Two electrons in an elliptic quantum dot

Two electrons in a trap with frequencies 1 and 2 have the relative Hamiltonian H = p² + ¼[x² + 4y²] + λ/r on ℝ², in oscillator units, with λ = 20. E₁ ≤ E₂ ≤ … are its singlet levels that are even in x and even in y.

Bounds, including ρ, are rounded outwards (lower ones down, upper ones up). Gaps come from the printed numbers.

At λ = 0, the levels (i + ½) + 2(j + ½), with i even and j even, begin with 1.5 at (0, 0), 3.5 at (2, 0), 5.5 at (0, 2), 5.5 at (4, 0), 7.5 at (2, 2), 7.5 at (6, 0), 9.5 at (0, 4), 9.5 at (4, 2), 9.5 at (8, 0), 11.5 at (2, 4), 11.5 at (6, 2), 11.5 at (10, 0) and 13.5 at (0, 6). The tangent 20/r ≥ 30/3.43 − 10r²/3.43³ takes 0.99124 off each squared trap frequency, leaving modes 0.0936 and 1.7346. So E₁ ≥ 9.660 from 8.7464 + 0.5 × 0.0936 + 0.5 × 1.7346 and E₂ ≥ 9.847 from 8.7464 + 2.5 × 0.0936 + 0.5 × 1.7346.

Trial functions are rᵏ cos lθ exp(−0.35r²), with θ the angle from the x axis and |l| ≤ k ≤ D, where the two lowest powers of l = 0 enter only as 1 + λr to keep ⟨H²⟩ finite. H sends rᵏ to (l² − k²)rᵏ⁻² + λrᵏ⁻¹ + (1.4k + 1.4)rᵏ + (0.51 − 0.75 cos²θ)rᵏ⁺², and between l = 0, 2 and 4, cos²θ has diagonal 1/2, 1/2, 1/2 and couplings √(1/8) and 1/4.

Levels rise with λ, and if Eₙ₊₁ ≥ ρ, a state with mean η < ρ and variance σ² proves Eₙ ≥ η − σ²/(ρ − η). So start from E₁₃ ≥ 13.5, and raise λ while the Ritz value of E₁₂ (D = 28) stays under that.
λ | Ritz values just below η | η − σ²/(ρ − η) | from here on
3.5 | 11.07, 11.83, 12.59, 12.80 | 13.4479 − (1.6×10⁻⁷)/(13.5 − 13.4479) | E₁₂ ≥ 13.447
5 | 11.22, 11.74, 12.56, 13.05 | 13.3423 − (6.6×10⁻⁸)/(13.447 − 13.3423) | E₁₁ ≥ 13.342
5.5 | 10.66, 11.39, 11.96, 12.79 | 13.1989 − (6.8×10⁻⁹)/(13.342 − 13.1989) | E₁₀ ≥ 13.198
6 | 9.86, 10.90, 11.55, 12.18 | 13.0042 − (2.4×10⁻⁸)/(13.198 − 13.0042) | E₉ ≥ 13.004
7.5 | 9.91, 10.43, 11.56, 12.05 | 12.8413 − (1.4×10⁻⁸)/(13.004 − 12.8413) | E₈ ≥ 12.841
9.5 | 10.02, 10.68, 11.19, 12.37 | 12.7074 − (1.9×10⁻⁹)/(12.841 − 12.7074) | E₇ ≥ 12.707
10 | 8.91, 10.23, 10.86, 11.39 | 12.5563 − (6.1×10⁻⁹)/(12.707 − 12.5563) | E₆ ≥ 12.556
12.5 | 8.15, 9.82, 11.24, 11.73 | 12.3474 − (5.3×10⁻¹⁰)/(12.556 − 12.3474) | E₅ ≥ 12.347
14 | 8.65, 10.33, 11.79 | 12.2303 − (6.0×10⁻¹⁰)/(12.347 − 12.2303) | E₄ ≥ 12.23
15 | 8.97, 10.66 | 12.14804 − (2.81×10⁻¹⁰)/(12.23 − 12.14804) | E₃ ≥ 12.148
19.5 | 10.36 | 12.0564 − (9.6×10⁻¹¹)/(12.148 − 12.0564) | E₂ ≥ 12.056

At λ = 20, take ρ = 12.056. The same inequality, Temple's, now bounds E₁ from the unrounded η and σ². E₁'s gap is relative to its Coulomb shift 9.01.
D | functions | E₁ | σ² for E₁ | gap | time
4 | 8 | [7.51, 11.15] | 3.3 | 40% | 8 ms
6 | 15 | [10.00, 10.64] | 0.89 | 7.1% | 8 ms
8 | 24 | [10.40, 10.53] | 0.18 | 1.4% | 10 ms
12 | 48 | [10.5043, 10.5060] | 0.0026 | 0.019% | 20 ms
16 | 80 | [10.505802, 10.505814] | 1.7×10⁻⁵ | 0.00013% | 40 ms
24 | 168 | [10.505812706, 10.505812707] | 2.9×10⁻¹⁰ | 1.1×10⁻⁸% | 0.12 s
Neither 3.5 nor 9.847 could have served as Temple's ρ for E₁. E₁'s trial state has weights 0.3657, 0.4650, 0.1401, 0.0255, 0.0033, 0.0003 in l = 0, 2, 4, 6, 8, 10, and under 0.0001 in each other l.